When does a Dirac level dive? Critical couplings of the softened Coulomb field 1/√(r² + 0.1r)

In the continuum in three dimensions (ħ = c = 1, unit mass), the radial Dirac equations are G′ + κG/r = (1 + E − V)F and F′ − κF/r = (1 − E + V)G. Here V = −ζf, with f = 1/√(r² + 0.1r). For κ = −1, 1 and −2, bound the ζ at which the lowest level reaches the lower continuum, E = −1. Errors are relative to that ζ.

Bounds are rounded outwards (lower ones down, upper ones up). Errors come from the printed numbers.

At E = −1, eliminating F leaves the form ∫[(G′ + κG/r)²/(ζf) + (2 − ζf)G²] dr, which is positive until the level dives. Completing the square with any y(r) gives ζ ≥ inf L, where L = (2 + y′ − 2κy/r)/((1 + y²)f). Setting the form to zero for a trial G, with averages in G², gives ζ ≤ (1 + √(1 + PK))/P, with P = ⟨f⟩ and K = ⟨(G′/G + κ/r)²/f⟩. From a simple start, and with coefficients from convex optimization, each step adds the term that does best and can be rounded and proved in interval arithmetic, with near ties going to the shorter formula. A few of the others, picked by rank, are compared with it, using unrounded and uncertified optima. The tables give L at a few radii, the lower bound's error, and the time to round and prove it. Errors are measured from the middle of a validated node count's interval.

Take κ = −1.
1. With y = 0.8, L = (2 + 1.6/r)/(1.64f) ≥ 1.49, tightest at r ≈ 0.18.
2. Adding ln(1 + 10r) removes 94% of the error. That gain would be 94% as large with r/(0.5 + r) and 46% with r/(0.05 + r). With y = 0.28 + 0.503 ln(1 + 10r), y′ + 2y/r = 0.56/r + 1.006(ln(1 + 10r)/r + 5/(1 + 10r)) and L ≥ 1.728, tightest at r ≈ 0.069 and 0.43.
3. Adding e^(−50r) removes 42% of the error. That gain would be 99% as large with r/(0.25 + r²) and 31% with r/(0.05 + r). With y = 0.265 + 0.509 ln(1 + 10r) − 0.16e^(−50r), y′ + 2y/r = 0.53/r + 1.018(ln(1 + 10r)/r + 5/(1 + 10r)) + (8 − 0.32/r)e^(−50r) and L ≥ 1.734, tightest at r ≈ 0.0088, 0.086 and 0.44.
4. Adding r/(0.25 + r²) removes 45% of the error. That gain would be 76% as large with r e^(−2r) and 14% with ln(1 + 50r). With y = 0.26 + 0.55 ln(1 + 10r) − 0.15e^(−50r) − 0.053r/(0.25 + r²), y′ + 2y/r = 0.52/r + 1.1(ln(1 + 10r)/r + 5/(1 + 10r)) + (7.5 − 0.3/r)e^(−50r) − 0.212(3 + 4r²)/(1 + 4r²)² and L ≥ 1.7377, tightest at r ≈ 0.095 and 0.62.
A node count gives 1.74213 < ζ < 1.74214.
step | L(0.02) | L(0.079) | L(0.21) | L(0.48) | L(1) | error | time
1 | 2.45 | 1.61 | 1.50 | 1.72 | 2.30 | 14% | 10 ms
2 | 1.866 | 1.729 | 1.736 | 1.729 | 1.775 | 0.81% | 70 ms
3 | 1.7574 | 1.7344 | 1.7413 | 1.7347 | 1.7772 | 0.47% | 0.2 s
4 | 1.7618 | 1.7387 | 1.7412 | 1.7385 | 1.7472 | 0.25% | 0.2 s
G = r e^(−5.2r) has P ≈ 3.93330 and K = ⟨5.2²/f⟩ ≈ 9.02210, so ζ ≤ 1.790 (2.7%). G = r^(3/2) e^(−8.6r^(1/3)) has P ≈ 3.69617 and K = ⟨(0.5/r − 43/(15r^(2/3)))²/f⟩ ≈ 7.78754, so ζ ≤ 1.7471 (0.28%).

Take κ = 1.
1. With y = −0.8, L = (2 + 1.6/r)/(1.64f) ≥ 1.49, tightest at r ≈ 0.18.
2. Adding ln(1 + 50r) removes 85% of the error. That gain would be 99% as large with 1/(0.1 + r). With y = −2.1 + 0.61 ln(1 + 50r), y′ − 2y/r = 4.2/r + 1.22(25/(1 + 50r) − ln(1 + 50r)/r) and L ≥ 1.91, tightest at r ≈ 0.11.
3. Adding r/(0.0001 + r²) removes 84% of the error. That gain would be 98% as large with r/√(0.0025 + r²). With y = −1.7 + 0.492 ln(1 + 50r) − 0.0306r/(0.0001 + r²), y′ − 2y/r = 3.4/r + 0.984(25/(1 + 50r) − ln(1 + 50r)/r) + 306(1 + 30000r²)/(1 + 10000r²)² and L ≥ 1.973, tightest at r ≈ 0.017, 0.10 and 0.39.
A node count gives 1.98525 < ζ < 1.98526.
step | L(0.02) | L(0.061) | L(0.16) | L(0.38) | L(1) | error | time
1 | 2.45 | 1.71 | 1.49 | 1.62 | 2.30 | 25% | 20 ms
2 | 2.377 | 1.956 | 1.925 | 1.972 | 1.927 | 3.8% | 70 ms
3 | 1.975 | 1.977 | 1.976 | 1.973 | 2.120 | 0.62% | 0.2 s
G = r² e^(−7.6r) has P ≈ 3.14017 and K = ⟨(3/r − 7.6)²/f⟩ ≈ 9.99418, so ζ ≤ 2.14 (7.8%). G = r^(3/2) e^(−6.2√r) has P ≈ 2.90825 and K = ⟨(2.5/r − 3.1/√r)²/f⟩ ≈ 7.52246, so ζ ≤ 1.9885 (0.16%).

Take κ = −2.
1. With y = 0.9, L = (2 + 3.6/r)/(1.81f) ≥ 2.67, tightest at r ≈ 0.28.
2. Adding ln(1 + 5r) removes 94% of the error. That gain would be 99.5% as large with r/(0.5 + r). With y = 0.39 + 0.549 ln(1 + 5r), y′ + 4y/r = 1.56/r + 0.549(4 ln(1 + 5r)/r + 5/(1 + 5r)) and L ≥ 2.885, tightest at r ≈ 0.18 and 0.78.
3. Adding r/√(0.01 + r²) removes 85% of the error. That gain would be 95% as large with r/(0.04 + r²). With y = 0.238 + 0.531 ln(1 + 5r) + 0.1651r/√(0.01 + r²), y′ + 4y/r = 0.952/r + 0.531(4 ln(1 + 5r)/r + 5/(1 + 5r)) + 8.255(1 + 80r²)/(1 + 100r²)^(3/2) and L ≥ 2.8974, tightest at r ≈ 0.070, 0.19 and 0.55.
A node count gives 2.89964 < ζ < 2.89965.
step | L(0.05) | L(0.14) | L(0.29) | L(0.58) | L(1) | error | time
1 | 3.54 | 2.81 | 2.68 | 2.85 | 3.24 | 7.9% | 20 ms
2 | 3.100 | 2.890 | 2.891 | 2.888 | 2.889 | 0.51% | 80 ms
3 | 2.9032 | 2.8981 | 2.8983 | 2.8975 | 2.9100 | 0.077% | 0.2 s
G = r² e^(−7.1r) has P ≈ 2.96324 and K = ⟨7.1²/f⟩ ≈ 20.0855, so ζ ≤ 2.963 (2.2%). G = r² e^(−7.9√r) has P ≈ 2.83028 and K = ⟨(3.95/√r)²/f⟩ ≈ 18.0243, so ζ ≤ 2.9016 (0.067%).

The local and trial bounds alone prove that κ = −1 dives before κ = 1, and prove that κ = 1 dives before κ = −2.